A moment hierarchy for Ni₆Cr₅ as an elongated pentagonal pyramid

Sites 1…5 are Cr³⁺ (s = 3/2); sites 6…11 are Ni²⁺ (s = 1). H = Σ J Sᵢ·Sⱼ over 20 bonds (model values, cm⁻¹):
J = 10 on 6–7, 6–10, 7–8, 8–9, 9–10
J = 6 on 1–2, 1–5, 2–3, 3–4, 4–5
J = −4 on 1–6, 1–11, 2–7, 2–11, 3–8, 3–11, 4–9, 4–11, 5–10, 5–11
It has 746,496 states and 10 site symmetries. Enclose its ground-state energy E₀.

Bounds are rounded outwards (lower ones down, upper ones up). Gaps and percentages come from the printed bounds.

Luttinger–Tisza. As a matrix, J + diag(μ) ⪰ 0 for μ = 12.7 on {1…5}, 21.6 on {6…10} and 3.3 on {11}. Then H + ½Σ μSᵢ² is a sum of squares, and E₀ ≥ −½Σ μ s(s+1) = −½(5×12.7×3.75 + 5×21.6×2 + 3.3×2) ≥ −230.37. With s² instead, unentangled states have ⟨H⟩ ≥ −127.09.

Or split H into solvable pieces and their symmetry images, and add up the minima. S(A) sums the spins on the sites A:
  3 S₁·S(2,5) ≥ −3×(3/2)×(3 + 1) = −18; likewise S₂·S(1,3), S₃·S(2,4), S₄·S(3,5) and S₅·S(1,4)
  5 S₆·S(7,10) ≥ −5×1×(2 + 1) = −15; likewise S₇·S(6,8), S₈·S(7,9), S₉·S(8,10) and S₁₀·S(6,9)
  −4 S₁·S₆ ≥ −4×(3/2)×1 = −6; likewise S₂·S₇, S₃·S₈, S₄·S₉ and S₅·S₁₀
  −4 S₁·S₁₁ ≥ −4×(3/2)×1 = −6; likewise S₂·S₁₁, S₃·S₁₁, S₄·S₁₁ and S₅·S₁₁
Pairs in several pieces get their full J: 2×3 = 6 on 1–2; 2×5 = 10 on 6–7 (and pairs equivalent by symmetry). So E₀ ≥ −5×18 − 5×15 − 5×6 − 5×6 = −225. Luttinger–Tisza's optimum would make −4 S₁·S₆ ≈ −10.9, below its minimum.

From above, couple spins of sizes a and b to c (a ⊗ b → c), step by step. In a coupled state Sᵢ acts as gᵢS(A) (projection theorem), with g = 1 at first. Joining A to B adds the energy K times the product S(A)·S(B), where K = Σ J gᵢgⱼ over the bonds between them:
  Align S(1,3) to 3: g = 1/2.
  Align S(4,9) to 5/2: g = 2/5 for s = 1 and 3/5 for s = 3/2, inner bonds −4×1.5 = −6.
  Align S(5,10) to 5/2: g = 2/5 for s = 1 and 3/5 for s = 3/2, inner bonds −4×1.5 = −6.
  Align S(6,8) to 2: g = 1/2.
  S(6,8) with S₇, 2 ⊗ 1 → 1: product (2 − 6 − 2)/2 = −3, K = 2×10×(1/2) = 10, energy −30; g scales by (6 − 3)/2 = 3/2 and −1/2.
  S(1,3) with S(6,7,8), 3 ⊗ 1 → 4: product (20 − 12 − 2)/2 = 3, K = −2×4×(1/2)×(3/4) = −3, energy −9; g scales by (12 + 3)/20 = 3/4 and 1/4.
  S(1,3,6,7,8) with S₂, 4 ⊗ 3/2 → 5/2: product (8.75 − 20 − 3.75)/2 = −7.5, K = 2×6×(3/8) − 4×(−1/8) = 5, energy −37.5; g scales by (20 − 7.5)/8.75 = 10/7 and −3/7.
  S(4,9) with S(5,10), 5/2 ⊗ 5/2 → 2: product (6 − 8.75 − 8.75)/2 = −5.75, K = 6×(3/5)×(3/5) + 10×(2/5)×(2/5) = 3.76, energy −21.62; g scales by 1/2 and 1/2.
  S(1,2,3,6,7,8) with S(4,5,9,10), 5/2 ⊗ 2 → 1/2: product (0.75 − 8.75 − 6)/2 = −7, K = 2×6×(3/10)×(15/28) + 2×10×(1/5)×(15/56) = 3, energy −21; g scales by (8.75 − 7)/0.75 = 7/3 and −4/3.
  S(1…10) with S₁₁, 1/2 ⊗ 1 → 3/2: product (3.75 − 0.75 − 2)/2 = 0.5, K = −2×4×(5/4) − 4×(−1) − 2×4×(−2/5) = −2.8, energy −1.4.
So E₀ ≤ −2×6 − 30 − 9 − 37.5 − 21.62 − 21 − 1.4 = −132.52, with S = 3/2.

Matrix-product states of spin 3/2 keeping 10, 30, 100 and 171 multiplets (1 s) certify E₀ ≤ −158.09, −158.44, −158.45 and −158.45. From below, minimize ⟨H⟩ over moments that obey ⟨O†O⟩ ≥ 0 for O in a growing span of operators, and two commutator conditions that any ground state meets. Quadratics are Sᵢ·Sⱼ, Sᵢ×Sⱼ and the symmetric traceless tensors SᵢᵃSⱼᵇ (also with i = j). Gaps are relative to the best trial energy, −158.45:
  the identity and the 11 spins, which is Luttinger–Tisza with the best μ (9 moments, <0.1 s): E₀ ≥ −229.99, gap 45%
  + quadratics on the 20 bonds (92 moments, <0.1 s): E₀ ≥ −167.92, gap 6.0%
  + quadratics on 45 pairs within distance 2 (187 moments, <0.1 s): E₀ ≥ −163.53, gap 3.2%
  + quadratics on all 55 pairs (189 moments, 0.1 s): E₀ ≥ −162.95, gap 2.8%
  + ⟨[H, Sᵢ·Sⱼ×Sₖ]⟩ = 0 (189 moments, <0.1 s): E₀ ≥ −162.79, gap 2.7%
  + ⟨[O†, [H, O]]⟩ ≥ 0 (189 moments, 0.4 s): E₀ ≥ −162.15, gap 2.3%
  + Sᵢ(Sⱼ·Sₖ) and Sᵢ·Sⱼ×Sₖ on connected sites (1258 moments, 2 s): E₀ ≥ −159.72, gap 0.80%
So −14.520 ≤ E₀/11 ≤ −14.404. Entanglement gains at least −127.09 + 158.45 = 31.36 cm⁻¹, and the enclosure's width, 1.27, is 4.0% of that.

The quadratics gain 67.04 in reaching −162.95. That bound falls to −170.71 (12% of the gain lost) without Sᵢ·Sⱼ, falls to −199.74 (55% of the gain lost) without Sᵢ×Sⱼ and falls to −163.02 (under 1% of the gain lost) without the tensors.

Uncertified mean ⟨Sᵢ·Sⱼ⟩ in the last relaxation (trial state in brackets), for 50 of the 55 pairs:
  distance 1: −2.43 (−2.40) on 5 pairs like 1–2, 1.23 (1.24) on 5 pairs like 1–6, 0.10 (0.11) on 5 pairs like 1–11, −1.20 (−1.19) on 5 pairs like 6–7
  distance 2: 0.71 (0.69) on 5 pairs like 1–3, −1.10 (−1.10) on 10 pairs like 1–7, 0.31 (0.31) on 5 pairs like 6–8
  distance 3: 0.38 (0.38) on 10 pairs like 1–8
The pieces' gap of 42% arises as the trial state's unrounded correlations give 3 S₁·S(2,5) ≈ −14.4 against −18, 5 S₆·S(7,10) ≈ −11.9 against −15, −4 S₁·S₆ ≈ −5.0 against −6 and −4 S₁·S₁₁ ≈ −0.4 against −6.

With ⟨H⟩ at most the trial energy, quadratics and commutators certify that in any ground state ⟨Sᵢ·Sⱼ⟩, averaged over the 5 pairs like 1–6, is in [0.91, 1.39], out of [−2.5, 1.5]. Likewise S(S+1) ≤ 12.3, so the total spin is at most 5/2.